Sharing out the kinetic energy in H₆⁵⁺ as a piece of the body-centred cubic lattice

Nuclei 1–6, each of charge 1, are fixed at (0,0,0), (1,1,1), (2,2,0), (2,2,2), (3,3,1) and (4,4,2), in units of 0.5/√3. An electron in ℝ³, at distances r₁, …, r₆ from them, has H = −½Δ − 1/r₁ − … − 1/r₆ in atomic units. How well do fragments of fewer than 6 nuclei bound its ground energy E from below?

Bounds are rounded outwards (lower ones down, upper ones up). Gaps, and the percentages of them closed, come from the printed bounds.

The point group C₂h makes the sites within {1,6}, {2,5} and {3,4} equivalent. The distances are
site | to 1 | to 2 | to 3 | to 4 | to 5 | to 6
1 | 0 | 0.5 | 0.816 | 1 | 1.26 | 1.73
2 | 0.5 | 0 | 0.5 | 0.5 | 0.816 | 1.26
3 | 0.816 | 0.5 | 0 | 0.577 | 0.5 | 1

If H is an average of Hamiltonians with charges on fewer sites, E is at least the average of their ground energies, since H's ground state is a trial state for each of these fragments. If each fragment's weight is shared among its images under C₂h, it's enough to match the total charges 2 on {1,6}, 2 on {2,5} and 2 on {3,4}. Single atoms do best with charge 6 each and the weights 1/3, 1/3 and 1/3, which gives E ≥ −18. For more sites, a search with linear programs picks weights, and charges in steps of 0.5. Beyond pairs it skips some sets of sites, favouring the most spread out. Pairs are certified in spheroidal coordinates, larger fragments by Birman–Schwinger.

With nearest-neighbour pairs:
−½Δ − 4/r₁ − 2/r₂ (sites 0.5 apart) ≥ −12.134, weight 1/2
−½Δ − 2/r₂ − 4/r₃ (sites 0.5 apart) ≥ −12.134, weight 1/2
The charges add up: (1/2)(4) = 2 on {1,6}; (1/2)(2) + (1/2)(2) = 2 on {2,5}; (1/2)(4) = 2 on {3,4}. So E ≥ −(1/2)(12.134) − (1/2)(12.134) ≥ −12.134.

With all pairs:
−½Δ − 3/r₁ − 3/r₅ (sites 1.26 apart) ≥ −7.357, weight 1/5
−½Δ − 3.5/r₁ − 3.5/r₅ ≥ −9.349, weight 2/5
−½Δ − 2.5/r₃ − 2.5/r₄ (sites 0.577 apart) ≥ −7.930, weight 2/5
The charges add up: (1/5)(3) + (2/5)(3.5) = 2 on {1,6}; (1/5)(3) + (2/5)(3.5) = 2 on {2,5}; (2/5)(5) = 2 on {3,4}. So E ≥ −(1/5)(7.357) − (2/5)(9.349) − (2/5)(7.930) ≥ −8.383.

With triples:
−½Δ − 1.5/r₁ − 1.5/r₃ − 2/r₄ (sites 0.816, 1, 0.577 apart) ≥ −6.245, weight 1/7
−½Δ − 2.5/r₁ − 1.5/r₄ − 2/r₅ (sites 1, 1.26, 0.5 apart) ≥ −7.208, weight 1/7
−½Δ − 2.5/r₁ − 2/r₄ − 2/r₅ ≥ −8.291, weight 4/7
−½Δ − 2/r₂ − 1/r₃ − 2/r₅ (sites 0.5, 0.816, 0.5 apart) ≥ −6.853, weight 1/7
The charges add up: (1/7)(1.5) + (1/7)(2.5) + (4/7)(2.5) = 2 on {1,6}; (1/7)(2) + (4/7)(2) + (1/7)(4) = 2 on {2,5}; (1/7)(3.5) + (1/7)(1.5) + (4/7)(2) + (1/7)(1) = 2 on {3,4}. So E ≥ −(1/7)(6.245) − (1/7)(7.208) − (4/7)(8.291) − (1/7)(6.853) ≥ −7.639.

With quadruples:
−½Δ − 1/r₁ − 1.5/r₂ − 1/r₄ − 2/r₅ (sites 0.5, 1, 1.26, 0.5, 0.816, 0.5 apart) ≥ −7.037, weight 2/5
−½Δ − 2/r₁ − 1/r₃ − 1.5/r₄ − 1.5/r₅ (sites 0.816, 1, 1.26, 0.577, 0.5, 0.5 apart) ≥ −7.464, weight 2/5
−½Δ − 2/r₁ − 1.5/r₃ − 1.5/r₄ − 2/r₆ (sites 0.816, 1, 1.73, 0.577, 1, 0.816 apart) ≥ −8.050, weight 1/5
The charges add up: (2/5)(1) + (2/5)(2) + (1/5)(4) = 2 on {1,6}; (2/5)(3.5) + (2/5)(1.5) = 2 on {2,5}; (2/5)(1) + (2/5)(2.5) + (1/5)(3) = 2 on {3,4}. So E ≥ −(2/5)(7.037) − (2/5)(7.464) − (1/5)(8.050) ≥ −7.411.

All 6 nuclei together, with 12 Sturmian shells each, give −7.2779 ≤ E ≤ −7.2750 in 2.0 s. Gaps are measured from −7.2750.
fragments | site sets tried | lower | gap/(−E) | previous gap closed | added time
atoms | 3 | −18 | 147% | – | –
nearest-neighbour pairs | 2 | −12.134 | 67% | 55% | 0.3 s
all pairs | 8 | −8.383 | 15% | 77% | 0.5 s
triples | 7 | −7.639 | 5.0% | 67% | 19 s
quadruples | 8 | −7.411 | 1.9% | 63% | 25 s

By weight, the chosen pairs are 0.987 apart, against 0.818 over all 15 pairs. Searching again without one pair and its equivalents takes −8.383 to −8.477 for {1,5} and −8.467 for {3,4}. The pair bound lets each fragment choose its own state, with these uncertified moments:
state | ⟨−½Δ⟩ | ⟨1/r⟩ at 1,6 | ⟨1/r⟩ at 2,5 | ⟨1/r⟩ at 3,4
{1,5}, charges 3, 3 | 3.97 | 1.89 | 1.89 | –
{1,5}, charges 3.5, 3.5 | 5.35 | 2.10 | 2.10 | –
{3,4}, charges 2.5, 2.5 | 4.73 | – | – | 2.53
all 6 | 2.9 | 1.20 | 1.89 | 2.02
On average they pay 4.83 of kinetic energy for 13.2 of attraction, where the real state pays 2.9 for 10.2.